Free energy of the spin-½ XY antiferromagnet in a field on the dual bow-tie lattice at T = 3

The infinite dual bow-tie lattice has sites A, B and C in each cell (x,y). The bonds are A–B, A–B(1,0), A–C(0,−1), B–C, B–C(−1,0) and their translates, where a bare letter means cell 0. Each site has Pauli matrices X, Y, Z, and H is the sum of XᵢXⱼ + YᵢYⱼ over bonds and −2 Zᵢ over sites. Bound f = −T ln tr e^(−H/T) per site.

Bounds are rounded outwards (lower ones down, upper ones up). Gaps and their scale Δ come from the printed numbers, and Δ is rounded up.

Cover the lattice with copies of a tile of N sites. The product of their Gibbs states gives Nf ≤ −T ln tr e^(−H_tile/T) + ⟨cut bonds⟩ (Gibbs–Bogoliubov). For a lower bound, put bonds related by H's symmetries in one class, and divide each coupling in the tile by the share of its class that the tiles keep. H is then the mean of that tiling's symmetric images, and as f is concave in H, Nf is at least the scaled tile's free energy.

The tile 1 = B, 2 = C, 3 = A(0,1) has these levels, with Sᶻ = ΣZᵢ/2.
Sᶻ = ±1/2: on ↑↑↓, ↑↓↑, ↓↑↑, [0, 2, 0; 2, 0, 2; 0, 2, 0] gives −2√2, 0, 2√2
Sᶻ = ±3/2: 0
These are without the field, which adds −4 Sᶻ.
The trace is e^(2) + e^(1.61) + e^(2/3) + e^(0.28) + e^(−0.28) + … ≈ 17.262, and the cut bonds average zero, so f ≤ −2.8485. Scaling 1–2 by 4 makes the trace e^(3.4154) + e^(2.082) + e^(2) + e^(2/3) + e^(−2/3) + … ≈ 48.59, so f ≥ −3.8835.

These are the bounds from the most compact tiles found, with times that leave out that search.
N | bonds kept | f ≥ | f ≤ | time
3 | 2 of 5 | −3.8835 | −2.8485 | 0.01 s
6 | 6 of 10 | −3.3365 | −2.9274 | 0.02 s
9 | 10 of 15 | −3.2608 | −2.9498 | 0.08 s
12 | 15 of 20 | −3.2028 | −2.9822 | 2 s

Now order the sites by y, then x, then letter. Give each a shield, a few earlier sites, and let h be its bonds to earlier sites plus its field. By strong subadditivity, f is at least the mean over sites of ⟨h⟩ − T[S(site and shield) − S(shield)]. Each term alone is at least −T ln λmax(R), where R is e^(−h/T) traced over the site.
A has the earlier neighbour C(0,−1), and R has eigenvalues 2.656, 2.762. Its shield then grows by C(−1,0), A(−1,0), C(1,−1), C(2,−1).
B has the earlier neighbours A, C(−1,0), A(−1,0), and R has eigenvalues 2.656 (×2), 2.762 (×2), 3.094, 3.425, 4.301, 4.421. Its shield then grows by C(1,−1), C(2,−1).
C has the earlier neighbour B, and R has eigenvalues 2.656, 2.762. Its shield then grows by A, C(1,−1), C(−1,0), C(2,−1).
So −ln(2.762 × 4.421 × 2.762) gives f ≥ −3.52. The Markov entropy decomposition instead minimizes that mean over density matrices that agree wherever their images under H's symmetries overlap, with shields grown to k sites. Its gap to the best tiling's f ≤ −2.9822 is given relative to Δ = 1.02, the most that the best lower bound lets f lie below −T ln 2.
k | unknown averages | f ≥ | gap/Δ | time
1 | 36 | −3.2487 | 26% | 0.1 s
2 | 42 | −3.1606 | 17% | 0.2 s
3 | 84 | −3.1118 | 13% | 0.2 s
4 | 306 | −3.0960 | 11% | 0.8 s
5 | 1277 | −3.0952 | 11% | 8 s

These are some uncertified averages in the density matrices that attain those bounds, with a dash where none of them holds the sites.
average | k = 1 | k = 2 | k = 5
⟨XX⟩ on A, B | −0.349 | −0.297 | −0.247
⟨XX⟩ on A, C(0,−1) | −0.257 | −0.251 | −0.245
⟨Z⟩ on A | 0.430 | 0.456 | 0.473
⟨Z⟩ on B | 0.402 | 0.415 | 0.430
⟨XX⟩ on A, C(−1,0) | 0.447 | 0.166 | 0.082
⟨XX⟩ on C(0,−1), C(−1,0) | – | −0.358 | −0.030
⟨XX⟩ on A, A(−1,0) | 0.447 | 0.448 | 0.085
⟨XX⟩ on C(−1,0), A(−1,0) | 0.447 | 0.162 | 0.132

For comparison, the high-temperature series −T ln 2 − (11/3)T⁻¹ + (161/18)T⁻³ is no bound. It is set beside the bounds on f here.
T | k = 3 ≥ | tiles ≤ | series
12 | −8.620 | −8.584 | −8.618
6 | −4.741 | −4.671 | −4.729
3 | −3.112 | −2.982 | −2.970
3/2 | −2.608 | −2.384 | −0.834
3/4 | −2.531 | −2.207 | 15.793